Is Seidl's plan optimal for five electrons with a softened Coulomb repulsion?

On a continuous line, the unit cells from x = 0 to 10 have constant densities ρ = A 0.2, B 0.4, C 0.7, D 0.7, E 0.6, F 0.3, G 0.2, H 0.4, J 0.7, K 0.8. Pairs at distance d repel with w = 1/√(d² + 2.25). V is the least mean repulsion of any plan, a joint distribution of the 5 positions with density ρ.

Bounds on V are rounded outwards (lower ones down, upper ones up), and percentages come from the printed numbers. Numbers after “at least” are rounded down, and those after “within” up, as is the constant κ.

With ∫xρ = 27.1 and ∫x²ρ ≈ 189.27, the mean d² of a pair is at most (1/2)(189.27 − 734.41/5) ≈ 21.2, which would need a fixed centre of mass. As w is falling and convex in d², V ≥ 2.065.

The running totals of ρ are 0.2, 0.6, 1.3, 2, 2.6, 2.9, 3.1, 3.5, 4.2, 5. Seidl's plan puts particles where they reach t, t + 1, t + 2, t + 3 and t + 4, for t uniform in (0, 1), moving linearly through
t | positions | repulsion, at the unrounded positions
0 | 0, 2.57, 4, 6.5, 8.71 | 2.631
0.1 | 0.5, 2.71, 4.17, 7, 8.86 | 2.685
0.2 | 1, 2.86, 4.33, 7.25, 9 | 2.762
0.3 | 1.25, 3, 4.5, 7.5, 9.13 | 2.790
0.5 | 1.75, 3.29, 4.83, 8, 9.38 | 2.853
0.6 | 2, 3.43, 5, 8.14, 9.5 | 2.884
0.9 | 2.43, 3.86, 6, 8.57, 9.88 | 2.856
1 | 2.57, 4, 6.5, 8.71, 10 | 2.860
Integrating over t gives V ≤ 2.8121. The plan would be optimal if w were convex in d, but w is concave below d ≈ 1.06. The tangent at d = 1.91 stays under w down to 0, and using it on that stretch makes w convex and gives V ≥ 2.7990. The two differ because neighbours come within 1.29.

A plan on cell centres becomes a continuous one, with the same distances, when all particles slide together across their cells. This one gives V ≤ 2.869:
probability | cells | d | repulsion, rounded
0.1 | ACEGJ | 2, 4, 6, 8, 2, 4, 6, 2, 4, 2 | 2.748
0.1 | ACEHK | 2, 4, 7, 9, 2, 5, 7, 3, 5, 2 | 2.504
0.1 | BCEHK | 1, 3, 6, 8, 2, 5, 7, 3, 5, 2 | 2.758
0.2 | BDEHK | 2, 3, 6, 8, 1, 4, 6, 3, 5, 2 | 2.823
0.1 | BDEJJ | 2, 3, 7, 7, 1, 5, 5, 4, 4, 0 | 3.050
0.3 | CDFJK | 1, 3, 6, 7, 2, 5, 6, 3, 4, 1 | 2.994
0.1 | CDGJK | 1, 4, 6, 7, 3, 5, 6, 2, 3, 1 | 2.994

For a lower bound, take any plan and round each coordinate up or down at random, independently and without bias, to a mesh of spacing h. That adds a variance of h²/6 on average, so if w″ ≤ κ the repulsion rises by at most κh²/6 for each pair, or 5κh²/3 in all. Here w″ peaks at d² = 3.375, and κ = 0.06 suffices. Whatever the plan, each cell's weight goes equally to its ends, giving node occupations m. So for any potential u on the nodes, the rounded plan costs at least the mesh bound, Σmu + min(repulsion − Σu), minimized over all their configurations. For h = 1, with an optimal u rounded:
x = 0, 1, 2, 3, 4, 5, 6, 7, 8, 9, 10: m = 0.1, 0.3, 0.55, 0.7, 0.65, 0.45, 0.25, 0.3, 0.55, 0.75, 0.4; u = 0, 0.201, 0.459, 0.719, 0.784, 0.709, 0.635, 0.549, 0.537, 0.512, 0.276
Rounded down, Σmu is 2.7579 and the minimum is 0.0574, with particles at 2, 4, 6, 8 and 10.

Finer meshes, with upper bounds from sliding plans across cells of side h (the best of which stands for V in gap/V), give
h | nodes | mesh bound | 5κh²/3, rounded up | V ≥ | V ≤ | gap/V | time
1 | 11 | 2.815 | 0.100 | 2.715 | 2.869 | 5.5% | 0.02 s
1/2 | 21 | 2.812 | 0.025 | 2.787 | 2.825 | 1.3% | 0.07 s
1/4 | 41 | 2.8126 | 0.0063 | 2.8063 | 2.8151 | 0.31% | 2 s

The best of these bounds are 2.8063 ≤ V ≤ 2.8121, so Seidl's plan is within 0.21%, but not proved optimal. Changing the range in w = 1/√(d² + s), and taking the better of the mesh h = 1/4 and the bounds from Seidl's plan:
s | V ≥ | V ≤ | Seidl's plan | which is
0.25 | 3.3411 | 3.3412 | 3.3412 | optimal, as the tangent at d = 0.64 leaves w unchanged at all its distances
1 | 3.0933 | 3.0934 | 3.0934 | optimal, as the tangent at d = 1.28 leaves w unchanged at all its distances
6.25 | 2.3159 | 2.3186 | 2.3218 | too high by at least 0.13%
20.25 | 1.6721 | 1.6729 | 1.6804 | too high by at least 0.44%